Casimir bounds for Ni₁₃ as a gyroelongated hexagonal pyramid

All 13 sites are Ni²⁺ (s = 1). H = Σ J Sᵢ·Sⱼ over 30 bonds (model values, cm⁻¹):
J = 20 on 1–2, 1–6, 1–13, 2–3, 2–13, 3–4, 3–13, 4–5, 4–13, 5–6, 5–13, 6–13
J = 12 on the path 6–7–…–12, 1–7, 1–8, 2–8, 2–9, 3–9, 3–10, 4–10, 4–11, 5–11, 5–12, 6–12, 7–12
Bound E₀, the lowest of its 1,594,323 energies, by splitting H into solvable pieces.

Bounds are rounded outwards (lower ones down, upper ones up). Gaps, the slack and its shares come from the printed numbers.

If H is a sum of pieces, E₀ is at least the sum of their lowest eigenvalues. S(A) sums the spins on the sites A, so S(A)² = Σ s(s+1) + 2Σ Sᵢ·Sⱼ. Two such spins of sizes a and b, coupled to c (written a ⊗ b → c), have S(A)·S(B) = [c(c+1) − a(a+1) − b(b+1)]/2. Images are under the 12 symmetries generated by (2 6)(3 5)(7 8)(9 12)(10 11) and (1 2 3 4 5 6)(7 8 9 10 11 12).

Minimizing each bond, E₀ ≥ −12×20×1×(1 + 1) − 18×12×1×(1 + 1) = −912. That would need S₁₃·S(1…6) = −6×2 = −12, below its minimum −7.

A star is a site with some of its neighbours. A linear program shares the couplings among stars:
  10 S₁₃·S(1…6) ≥ −10×1×(6 + 1) = −70
  2 S₁·S(2,6,7,8,13) ≥ −2×1×(5 + 1) = −12 [6 images]
  4 S₁·S(2,6,7,13) ≥ −4×1×(4 + 1) = −20 [12 images]
  6 S₇·S(1,6,8,12) ≥ −6×1×(4 + 1) = −30 [6 images]
Pairs in several pieces get their full J: 4×4 + 2×2 = 20 on 1–2; 6 + 4 + 2 = 12 on 1–7; 10 + 2×4 + 2 = 20 on 1–13; 2×6 = 12 on 7–8 (and pairs equivalent by symmetry). So E₀ ≥ −70 − 6×12 − 12×20 − 6×30 = −562. No weights do better: ⟨Sᵢ·Sⱼ⟩ = −17/12 on 1–2; −1 on 1–7; −7/6 on 1–13; −1.5 on 7–8 (and images) obeys all such inequalities at this energy. But it makes S(1,2,13)² = 6 + 2×(−17/12 − 2×7/6) = −1.5, below its minimum 0.

Adding triangles:
  5 S₁·S(2,6) ≥ −5×1×(2 + 1) = −15; likewise S₂·S(1,3), S₃·S(2,4), S₄·S(3,5), S₅·S(4,6) and S₆·S(1,5)
  5 S(1,2,13)² ≥ 0; likewise S(1,6,13)², S(2,3,13)², S(3,4,13)², S(4,5,13)² and S(5,6,13)²
  6 S(1,7,8)² ≥ 0; likewise S(2,8,9)², S(3,9,10)², S(4,10,11)², S(5,11,12)² and S(6,7,12)²
Pairs in several pieces get their full J: 10 + 2×5 = 20 on 1–2; 2×10 = 20 on 1–13 (and pairs equivalent by symmetry). Subtract the squares' s(s+1) terms, 198×2 = 396. So E₀ ≥ −6×15 − 396 = −486. Bicliques such as S(1,2)·S(8,13) gain nothing.

S(A)², S(B)² and S(A)·S(B) commute, so mixed pieces are solvable too, bonded or not:
  8.2 S₁₃·S(1…6) + 1.7 S(1…6)² is least at 1 ⊗ 2 → 1: 8.2×(−3) + 1.7×6 = −14.4
  6 S₁·S(2,6,7,8,13) + S(2,6,7,8,13)² is least at 1 ⊗ 3 → 2: 6×(−4) + 12 = −12 [6 images]
  −S₁·S(3,4,5,7,12) + 0.25 S(3,4,5,7,12)² is least at 1 ⊗ 2 → 3: −2 + 0.25×6 = −0.5 [12 images]
  −1.8 S(1,3,13)·S(5,11,12) + 0.225 S(1,3,13)² + 1.35 S(5,11,12)² is least at 3 ⊗ 2 → 5: −1.8×6 + 0.225×12 + 1.35×6 = 0 [6 images]
  −0.35 S₇·S(1,2,5,11,13) + 0.075 S(1,2,5,11,13)² is least at 1 ⊗ 2 → 3: −0.35×2 + 0.075×6 = −0.25 [12 images]
  1.5 S₇·S(1,6,8,12) + 0.25 S(1,6,8,12)² is least at 1 ⊗ 3 → 2: 1.5×(−4) + 0.25×12 = −3 [6 images]
  0.9 S₁·S(2,6,13) + 0.225 S(2,6,13)² is least at 1 ⊗ 2 → 1: 0.9×(−3) + 0.225×6 = −1.35 [6 images]
  1.65 S₇·S(8,12) + 0.1 S(8,12)² is least at 1 ⊗ 2 → 1: 1.65×(−3) + 0.1×6 = −4.35 [6 images]
Pairs in several pieces get their full J: 2×6 + 3.4 + 2×0.9 + 5×0.5 + 2×0.15 = 20 on 1–2; 3.4 + 2 + 2×0.5 + 2×0.45 + 2×0.15 − 4×1 − 2×1.8 = 0 on 1–3; 3.4 + 4×0.15 − 4×1 = 0 on 1–4; 6 + 2.7 + 2 + 1.5 + 2×0.5 + 0.15 − 0.35 − 1 = 12 on 1–7; 2 + 3×0.5 − 2×0.35 − 1 − 1.8 = 0 on 1–9; 3×0.5 + 2×0.15 − 1.8 = 0 on 1–10; 8.2 + 6 + 2×2 + 0.9 + 4×0.45 + 6×0.15 − 1.8 = 20 on 1–13; 2.7 + 2 + 2×1.65 + 2×1.5 + 2×0.5 = 12 on 7–8; 0.5 + 0.2 − 2×0.35 = 0 on 7–9; 2×2 + 2×0.15 − 2×0.35 − 2×1.8 = 0 on 7–13 (and pairs equivalent by symmetry). Subtract the squares' s(s+1) terms, 99.3×2 = 198.6. So E₀ ≥ −14.4 − 6×12 − 12×0.5 − 12×0.25 − 6×3 − 6×1.35 − 6×4.35 − 198.6 = −346.2.

Any state's mean energy bounds E₀ from above. A collinear state with 2, 4, 6, 7, 9, 11 down frustrates 1–8, 1–13, 2–9, 3–10, 3–13, 4–11, 5–12, 5–13, 6–7 and gives −9×20 − 12×12 + 6×12 + 3×20 = −192. In a coupled state Sᵢ acts as gᵢS(A) (projection theorem), with g = 1 at first. Joining A to B adds the energy K times the product S(A)·S(B), where K = Σ J gᵢgⱼ over the bonds between them:
  Align S(2,6) to 2: g = 1/2.
  Align S(3,5) to 2: g = 1/2.
  Align S(7,11) to 2: g = 1/2.
  Align S(8,10) to 2: g = 1/2.
  S(8,10) with S₉, 2 ⊗ 1 → 1: product (2 − 6 − 2)/2 = −3, K = 2×12×(1/2) = 12, energy −36; g scales by (6 − 3)/2 = 3/2 and −1/2.
  S(8,9,10) with S₁₂, 1 ⊗ 1 → 2: product (6 − 2 − 2)/2 = 1, K = 0, energy 0; g scales by 1/2 and 1/2.
  S(7,11) with S(8,9,10,12), 2 ⊗ 2 → 0: product (0 − 6 − 6)/2 = −6, K = 2×12×(3/8)×(1/2) + 2×12×(1/2)×(1/2) = 10.5, energy −63.
  S₁ with S(2,6), 1 ⊗ 2 → 1: product (2 − 2 − 6)/2 = −3, K = 2×20×(1/2) = 20, energy −60; g scales by (2 − 3)/2 = −1/2 and 3/2.
  S(3,5) with S₁₃, 2 ⊗ 1 → 2: product (6 − 6 − 2)/2 = −1, K = 2×20×(1/2) = 20, energy −20; g scales by (6 − 1)/6 = 5/6 and 1/6.
  S(1,2,6) with S₄, 1 ⊗ 1 → 2: product (6 − 2 − 2)/2 = 1, K = 0, energy 0; g scales by 1/2 and 1/2.
  S(1,2,4,6) with S(3,5,13), 2 ⊗ 2 → 0: product (0 − 6 − 6)/2 = −6, K = 20×(−1/4)×(1/6) + 2×20×(3/8)×(5/12) + 2×20×(1/6)×(3/8) + 2×20×(5/12)×(1/2) + 20×(1/6)×(1/2) = 215/12, energy −107.5.
So E₀ ≤ −36 − 63 − 60 − 20 − 107.5 = −286.5, with S = 0.

method | certified E₀ | relative gap to −307.00
30 bonds | ≥ −912.00 | 197%
+ 279 stars | ≥ −562.00 | 83%
+ 18 triangles | ≥ −486.00 | 58%
+ 24 bicliques | ≥ −486.00 | 58%
55 pieces as above | ≥ −346.20 | 13%
best mixed pieces found on pairs, ≤ 6 connected sites, stars or bicliques (0.2 s) | ≥ −346.07 | 13%
SDP, ⟨O†O⟩ ≥ 0 for O linear in the spins (11 moments, <0.1 s) | ≥ −419.30 | 37%
SDP, O quadratic (308 moments, 0.5 s) | ≥ −318.25 | 3.7%
collinear | ≤ −192.00 | 37%
coupled | ≤ −286.50 | 6.7%
matrix-product state (80 multiplets kept, S = 0, 2 s) | ≤ −307.00 | 0

Uncertified ⟨Sᵢ·Sⱼ⟩, averaged over images, in the matrix-product state (coupled state in brackets): −1.270 (−1.229) on 1–2, −0.096 (0.000) on 1–7, −0.338 (−0.333) on 1–13, −1.392 (−1.375) on 7–8. The last split's slack, −307 + 346.2 = 39.2, divides among its pieces by how far their means in that state (from unrounded correlations) exceed their minima:
piece | mean | minimum | share with images
−1.8 S(1,3,13)·S(5,11,12) + 0.225 S(1,3,13)² + 1.35 S(5,11,12)² | 2.65 | 0 | 41%
6 S₁·S(2,6,7,8,13) + S(2,6,7,8,13)² | −10.82 | −12 | 18%
−S₁·S(3,4,5,7,12) + 0.25 S(3,4,5,7,12)² | −0.01 | −0.5 | 15%
−0.35 S₇·S(1,2,5,11,13) + 0.075 S(1,2,5,11,13)² | 0.07 | −0.25 | 10%
1.5 S₇·S(1,6,8,12) + 0.25 S(1,6,8,12)² | −2.68 | −3 | 5%
1.65 S₇·S(8,12) + 0.1 S(8,12)² | −4.04 | −4.35 | 5%
8.2 S₁₃·S(1…6) + 1.7 S(1…6)² | −12.7 | −14.4 | 4%
0.9 S₁·S(2,6,13) + 0.225 S(2,6,13)² | −1.18 | −1.35 | 3%
Rounding makes the shares total 101%.